Branching on symmetry in a 2-RDM bound: four empty orbitals and two lone pairs of the molecule [Be]=[CH2] with its Be–C bond stretched to 3.15 Å

The molecule CH₂Be (SMILES [Be]=[CH2]), with its Be–C bond stretched from 1.54 to 3.15 Å. It lies in the yz plane. We keep 4 electrons in 6 localized RHF/cc-pVDZ orbitals, and freeze the other 8. Filled in the mean field: 1 = s(Be), 2 = px(C). Empty: 3 = py(Be), 4 = px(Be), 5 = pz(Be), 6 = pz(C).

H = Σ h_pq E_pq + ½ Σ (pq|rs)(E_pq E_rs − δ_qr E_ps), where E_pq = a_p†a_q + b_p†b_q, and a and b annihilate up and down electrons. Our bounds are for this finite model, defined by these rounded integrals, with h_pq = h_qp, (pq|rs) = (qp|rs) = (rs|pq) and all others zero. All energies are in millihartree.
h11 = −1023, h22 = −1176, h33 = −834, h44 = −835, h55 = −858, h66 = −1241, h15 = 81, h16 = −95, h24 = 22, h56 = 38
(11|11) = 334, (11|22) = 181, (11|33) = 334, (11|44) = 333, (11|55) = 340, (11|66) = 214, (22|22) = 523, (22|33) = 157, (22|44) = 161, (22|55) = 169, (22|66) = 506, (33|33) = 366, (33|44) = 326, (33|55) = 331, (33|66) = 184, (44|44) = 363, (44|55) = 330, (44|66) = 187, (55|55) = 374, (55|66) = 201, (66|66) = 629
(12|12) = 3, (13|13) = 69, (14|14) = 68, (15|15) = 73, (16|16) = 27, (24|24) = 5, (25|25) = 1, (26|26) = 31, (34|34) = 19, (35|35) = 20, (36|36) = 5, (45|45) = 20, (46|46) = 5, (56|56) = 4
(11|15) = −9, (11|16) = −30, (11|24) = 10, (11|56) = 6, (22|15) = −36, (22|16) = 66, (22|24) = −35, (22|56) = 10, (33|16) = −39, (33|24) = 11, (33|56) = 5, (44|16) = −38, (44|24) = 13, (44|56) = 5, (55|15) = 6, (55|16) = −33, (55|24) = 11, (55|56) = 4, (66|15) = −45, (66|16) = 84, (66|24) = −31, (66|56) = 14
(12|14) = 6, (12|25) = −1, (12|26) = 7, (12|45) = −2, (12|46) = −2, (13|35) = 2, (13|36) = −18, (14|25) = −3, (14|26) = 2, (14|45) = 2, (14|46) = −18, (15|16) = −8, (15|56) = −11, (16|24) = −8, (23|34) = 1, (24|56) = −1, (25|45) = 2, (26|45) = −2, (26|46) = −3

We want a narrow window on the energy E of the lowest singlet. Does symmetry help more than further positivity conditions? The variational 2-RDM (two-electron reduced density matrix) lower bound, or bootstrap, is a semidefinite program. Its unknowns are the one- and two-body moments (expectation values), and it minimizes ⟨H⟩ under conditions that the true state meets. The moments that it finds, the minimizer, need not be those of any state. They can be taken real, and averaged over spin rotations and the changes of orbitals' signs that leave H unchanged. We start with the sum rules ⟨N⟩ = 4, ⟨E_pq N⟩ = 4⟨E_pq⟩ and ⟨S²⟩ = 0, and with ⟨O†O⟩ ≥ 0 for every O that removes two electrons (the P condition), adds two (Q) or moves one (G). Our plan from the start is to branch on a symmetry. In the first step we compare that with some cheap conditions, and then we set a target for the gap. At each later step we try further conditions, going on to larger ones, up to a limit, if none gains much. We shortlist them by their results, and from that list keep the cheapest that meets the target, or else the cheapest that gains at least two thirds as much as the best.

For orbital 1, say, α1 = a1†a1, β1 = b1†b1, α1′ = 1 − α1, n1 = E11, m1 = 2 − n1, q1 = n1 − 1, S1 is its spin, and s1 and d1 project on single and double occupation. A configuration lists the number of electrons in each orbital. The upper bound comes from a trial state, here the lowest singlet eigenvector, at −2909.236. Its main configurations, with their weights rounded down, are 210001 54.5%, 110011 21.8%, 210010 15.9%, 110020 1.7%, 010021 1.6%, 012001 1.5%. Numbers are computed in floating point unless they are called proved. Proved bounds are rounded outwards. Unproved energies and gains can be off by 1 in their last digit, as we round them so that they add up. Working uses the printed numbers, an expectation value given without working uses the unrounded moments, and a 0 may be a small number rounded.

Step 1. P, Q and G give −2916.336, which leaves a gap of 7.100. We show a few of the moments, rounded, in units of 10⁻⁴. We mostly pick ones that differ a lot from the trial state's, or that a test below depends on.
moment | meaning | trial state | minimizer
d4 | px(Be) doubly occupied | 180 | 275
s2 | px(C) singly occupied | 9987 | 9371
m1q2 | holes in s(Be) times excess electrons in px(C) | −2 | −873
S1·S2 | spin correlation of s(Be) and px(C) | −1152 | −807
S2·S4 | spin correlation of px(C) and px(Be) | 0 | −228
E41² | a pair from s(Be) to px(Be) | −2084 | −2679
E51² | a pair from s(Be) to pz(Be) | −1914 | −2493
Against the trial state, the minimizer changes the terms of H that move no electrons by +5.43. Among the others, it saves most on moving a pair from s(Be) to pz(Be) (−4.23), then a pair from s(Be) to px(Be) (−4.05), then a pair from s(Be) to py(Be) (−3.55).

To find the numbered tests, we scan thousands of simple inequalities at the minimizer, and pick a few that it breaks, favouring short ones with a large estimated gain.

(1) An odd number of electrons in px(C) leaves a net spin. With Y = q2 and T = S2 + 2 S4, Y + 2Tz is odd, so its square is at least 1, and averaging over rotations gives 3Y² + 4T² ≥ 3.
⟨Y²⟩ = ⟨1 − s2⟩ = 10000 − 9371 = 629
⟨T²⟩ = ⟨¾ s2 + 3 s4 + 4 S2·S4⟩ = ¾(9371) + 3(150) + 4(−228) ≈ 6566
⟨3Y² + 4T² − 3⟩ = 3(629) + 4(6566) − 30000 = −1849, which is impossible. The trial state gives 160.

Erdahl's T2 condition is ⟨O†O + OO†⟩ ≥ 0 for any sum O of products of a creator followed by two annihilators. The three-body terms cancel. T2′ extends T2 by letting each of its two squares add its own single annihilators, on any of the same orbitals, to O. Braces limit O to some orbitals. Three sets in braces give the orbitals for each of O's three factors. We can ask that a few orbitals have a positive reduced density matrix, with only the electron numbers and spins that the other orbitals can complete. Its higher moments are new unknowns, shared with any other condition on those orbitals.
A condition's cost is its number of Lagrange multipliers: one for an equation or inequality, and r(r + 1)/2 for each spin block with r rows, which makes 2034 for P, Q and G. Its least eigenvalue is that of its matrix at the current minimizer, in the moments' units, with a row for each distinct product of operators. Its gain is the rise in the bound when we add it and solve again. A density matrix has a row for each allowed state. Higher moments are chosen to make the least eigenvalue as large as possible, even where kept conditions share them.
To search for good orbitals for a type of condition, we estimate the gains of many choices, solve with up to three of the most promising, and list the best. Other candidates may just take the orbitals of a numbered test. In all we solve with 11 conditions, and list 6.
condition | cost | least eigenvalue | gain
(1) alone | 1 | – | 0.135
(1) for every choice of orbitals | 30 | – | 0.254
T2 on {2,4} | 39 | −78 | 0.142
T2′ on {1,4}†{2}{2,4} | 81 | −77 | 0.151
T2 on {2,5,6}†{1}{2,6} | 99 | −144 | 0.142
density matrices of {1,2,4}, {1,2,6} and {1,5,6} | 273 | −29 | 3.600

Now consider symmetry. Every term of H changes the number of electrons in {3}, {2,4} or {1,5,6} by an even amount, so an eigenstate can be taken to have a definite parity there, which is that of the number of singly occupied orbitals.
{3} is even in the trial state, which requires −s3 = 0. The minimizer has ⟨−s3⟩ = −15, which shows that it mixes in the other parity.
{2,4} is odd in the trial state, which requires −1 + s2 + s4 = 0. The minimizer has ⟨−1 + s2 + s4⟩ = −10000 + 9371 + 150 = −479, which shows that it mixes in the other parity.
{1,5,6} is odd in the trial state, which requires four inequalities. The minimizer does worst on 1 + s1 − s5 − s6 ≥ 0, with ⟨1 + s1 − s5 − s6⟩ = 10000 + 2038 − 3543 − 7770 = 725, which passes this test.

We can add the density matrix of such a set with both parities, or branch: solve once with only its even states and once with only its odd ones, and take the lower of the two bounds.
orbitals | both parities | even | odd | gain
{3} | −2916.336 | −2915.668 | −2868.172 | 0.668
{2,4} | −2916.194 | −2900.330 | −2915.212 | 1.124
{1,5,6} | −2914.307 | −2898.771 | −2913.693 | 2.643
As planned, we branch. Going by the table, we pick {1,5,6}, which gains less than the best of the conditions above, even though we put a low cap on their cost. The density matrix with both parities already gives 2.029 of that gain. Adding all of T1 instead, as defined below, would gain 1.605 at a cost of 2695. The even branch is already above the trial state, so only the odd one needs more work, and its gap is 4.457. We set a target of 0.4. From now on, a density matrix keeps only the states that can occur in that branch.

Step 2.
moment | meaning | trial state | minimizer
d3 | py(Be) doubly occupied | 190 | 232
s2 | px(C) singly occupied | 9987 | 9839
m1q2 | holes in s(Be) times excess electrons in px(C) | −2 | −305
q2q6 | excess electrons in px(C) times excess electrons in pz(C) | −4 | −184
E41² | a pair from s(Be) to px(Be) | −2084 | −2504

(2) X = −q2 − q6, or 2 less the electrons in px(C) and pz(C), takes integer values, so X² ≥ X.
⟨X⟩ = ⟨−q2 − q6⟩ = −(−122) − (−1953) = 2075
⟨X²⟩ = ⟨2 − s2 − s6 + 2 q2q6⟩ = 20000 − 9839 − 7949 + 2(−184) = 1844
⟨½X(X − 1)⟩ = ½(1844) − ½(2075) = −115.5, which is impossible. The trial state gives 48. Mixing in 115.5/163.5 ≈ 71% of the trial state would repair it, so alone it can close at most that much of the gap.

(3) The spin of s(Be) can couple to py(Be) only while that holds one electron, and S1·S3 is −¾ in a singlet and ¼ in a triplet. So S1·S3 ≤ ¼ s3.
⟨¼ s3 − S1·S3⟩ = ¼(16) − 15 = −11, which is impossible. The trial state gives 0.

T1 is like T2, but for products of three annihilators. Doublet or quartet limits O to that spin. A triangle inequality says that the probabilities of an occupation pattern on three spin orbitals and of its opposite have a nonnegative sum.
We solve with 17 conditions, and list 11.
condition | cost | least eigenvalue | gain
(2) alone | 1 | – | 0.329
(3) alone | 1 | – | 0.036
(2) for every choice of orbitals | 15 | – | 0.329
(3) for every choice of orbitals | 30 | – | 0.119
(1) for every choice of orbitals | 30 | – | 0.245
T1 on {1,6}{2,6}{2,5,6} | 101 | −127 | 0.309
T2′ on {1,5,6}†{2}{6} | 111 | −25 | 0.125
quartet T2 on {1,2,5,6} | 300 | −147 | 1.544
density matrix of {1,2,4,6} | 314 | −17 | 3.608
T2 on {1,5}†{2,4}{1,5,6} | 378 | −96 | 1.499
all triangle inequalities | 440 | −29 | 0.311
We keep the density matrix of {1,2,4,6}, and the gap falls to 0.849.

Step 3. The unit is now 10⁻⁵.
moment | meaning | trial state | minimizer
d3 | py(Be) doubly occupied | 1897 | 2016
q2 | excess electrons in px(C) | −67 | −196
s2 | px(C) singly occupied | 99867 | 99670
S2·S3 | spin correlation of px(C) and py(Be) | 0 | 49
E31² | a pair from s(Be) to py(Be) | −21404 | −22740

(4) An odd number of electrons in px(C) leaves a net spin. With Y = q2 and T = S2 − 2 S3, Y + 2Tz is odd, so 3Y² + 4T² ≥ 3.
⟨Y²⟩ = ⟨1 − s2⟩ = 100000 − 99670 = 330
⟨T²⟩ = ⟨¾ s2 + 3 s3 − 4 S2·S3⟩ = ¾(99670) + 3(2) − 4(49) = 74562.5
⟨3Y² + 4T² − 3⟩ = 3(330) + 4(74562.5) − 300000 = −760, which is impossible. The trial state gives 0.

(5) The spin of py(Be) can't pair fully with s(Be) and pz(C) at once. They have spin j ≤ 1, and its product with a spin ½ is at least −(j + 1)/2. So S3·(S1 + S6) ≥ −s3.
⟨s3 + S1·S3 + S3·S6⟩ = 2 + (−15) + (−38) = −51, which is impossible. The trial state gives 0.

We solve with 16 conditions, and list 10.
condition | cost | least eigenvalue | gain
(4) alone | 1 | – | 0.007
T2 on {3}†{3}{1,2,6} | 27 | −64 | 0.040
(5) for every choice of orbitals | 60 | – | 0.028
T1 on {2}{2,4}{1,4,5,6} | 72 | −61 | 0.003
density matrix of {1,3,6} | 73 | −29 | 0.269
quartet T2 on {1,2,5,6} | 300 | −100 | 0.074
quartet T2 on {2,4,5,6} | 300 | −135 | 0.079
density matrix of {2,4,5,6} | 314 | −40 | 0.338
T2′ on {4,5}†{1,4}{2,6} | 387 | −39 | 0.018
all triangle inequalities | 440 | −32 | 0.020
We keep the density matrix of {1,3,6}, and the gap falls to 0.580.

Step 4. The unit is now 10⁻⁴.
moment | meaning | trial state | minimizer
n4 | electrons in px(Be) | 373 | 395
s2 | px(C) singly occupied | 9987 | 9975
E41² | a pair from s(Be) to px(Be) | −2084 | −2140
E56q2 | an electron from pz(C) to pz(Be), times excess electrons in px(C) | 0 | −30
E21E54 | electrons from s(Be) to px(C) and from px(Be) to pz(Be) | −99 | 33
Against the trial state, the minimizer changes the terms of H that move no electrons by +0.71. Among the others, it saves most on moving a pair from s(Be) to px(Be) (−0.39), then an electron from px(C) to px(Be) (−0.31), then a pair from s(Be) to pz(Be) (−0.20).

(6) This tests the amplitude for moving an electron from s(Be) to pz(Be) with the T1 operators u = a2b2a6, v = a2b2a5, w = b1a2a4 and x = b2a4a5, writing (u,v) for ⟨u†v + vu†⟩.
(u,u) = ⟨α2β2α6 + α2′β2′α6′⟩ = ⟨½ − ½ s2 + ½ q2q6⟩ = 8
(v,v) = ⟨α2β2α5 + α2′β2′α5′⟩ = ⟨½ − ½ q2 − ½ s2 + ½ q2n5⟩ = 18
(w,w) = ⟨β1α2α4 + β1′α2′α4′⟩ = ⟨¼ m1 + ¼ n4 − ¼ m1q2 − ¼ m1n4 + ¼ q2n4 − ⅓ S1·S2 − ⅓ S1·S4 + ⅓ S2·S4⟩ = 1167
(x,x) = ⟨β2α4α5 + β2′α4′α5′⟩ = ⟨½ − ½ q2 − ¼ n4 − ¼ n5 + ¼ q2n4 + ¼ q2n5 + ¼ n4n5 − ⅓ S2·S4 − ⅓ S2·S5 + ⅓ S4·S5⟩ = 4595
(u,v) = ⟨−a5†a6 + a5†a6α2 + a5†a6β2⟩ = ⟨½ E56q2⟩ = −15
(u,w) = ⟨−a6†b2†b1a4⟩ = ⟨−⅓ E21E64 − ⅙ E61E24⟩ = −11
(u,x) = ⟨−a4†a5†a6a2⟩ = ⟨−⅙ E42E56 + ⅙ E52E46⟩ = −21
(v,w) = ⟨−a5†b2†b1a4⟩ = ⟨−⅓ E21E54 − ⅙ E51E24⟩ = −26
(v,x) = ⟨a4†a2 − a4†a2β2 − a4†a2α5⟩ = ⟨½ E42m2 − ⅙ E42n5 + ⅙ E52E45⟩ = −49
(w,x) = ⟨−a5†b2†b1a2⟩ = ⟨−⅙ E51 − ⅙ E51q2 − ⅓ E21E52⟩ = −1888
For O = 13u + 11v + 2w + x, (O,O) = 169(8) + 121(18) + 4(1167) + 4595 + 286(−15) + 52(−11) + 26(−21) + 44(−26) + 22(−49) + 4(−1888) = −2389, which is impossible. The trial state gives 2371. So alone it can close at most 2389/4760 ≈ 50% of the gap.

We solve with 18 conditions, and list 9.
condition | cost | least eigenvalue | gain
(6) alone | 1 | – | 0.008
T2 on {1,5,6}†{2}{2,4} | 51 | −18 | 0.041
density matrix of {2,5,6} | 73 | −0.89 | 0.119
T1 on {2}{1,2,5,6}{1,4,5,6} | 211 | −17 | 0.106
T1 on {1,2}{2,4}{4,5,6} | 218 | −16 | 0.023
quartet T2 on {1,2,5,6} | 300 | −11 | 0.094
density matrix of {2,4,5,6} | 314 | −4.5 | 0.360
T2′ on {4,5,6}†{2}{1,2,5} | 346 | −19 | 0.041
all triangle inequalities | 440 | 0.12 | 0.000
The last addition has raised the gain of quartet T2 on {1,2,5,6} from 0.074 to 0.094. We keep the density matrix of {2,4,5,6}, and the gap falls to 0.220.

That meets the target. Without branching, the same additions and the density matrix of {1,5,6} with both parities would leave 0.715. For comparison, the odd branch would leave 3.277 with all of T1 at a cost of 2695, or 0.116 with all of T2′ at a cost of 30201.

For the conditions that we kept, the Lagrange multipliers write H as a constant plus terms with nonnegative expectation values (a sum-of-squares certificate, too long to print). Rounding them and the trial state, checking in exact arithmetic and rounding the result outwards proves that the even branch is at least −2898.772, and that −2909.457 ≤ E ≤ −2909.236.
Evaluating the certificate in the trial state shows where the remaining gap is, rounded so as to add up: 0.094 in P, 0.062 in G, 0.023 in the density matrix of {1,5,6}, 0.035 in the density matrix of {1,2,4,6} and 0.006 in the density matrix of {2,4,5,6}. The other conditions have under 0.001 each.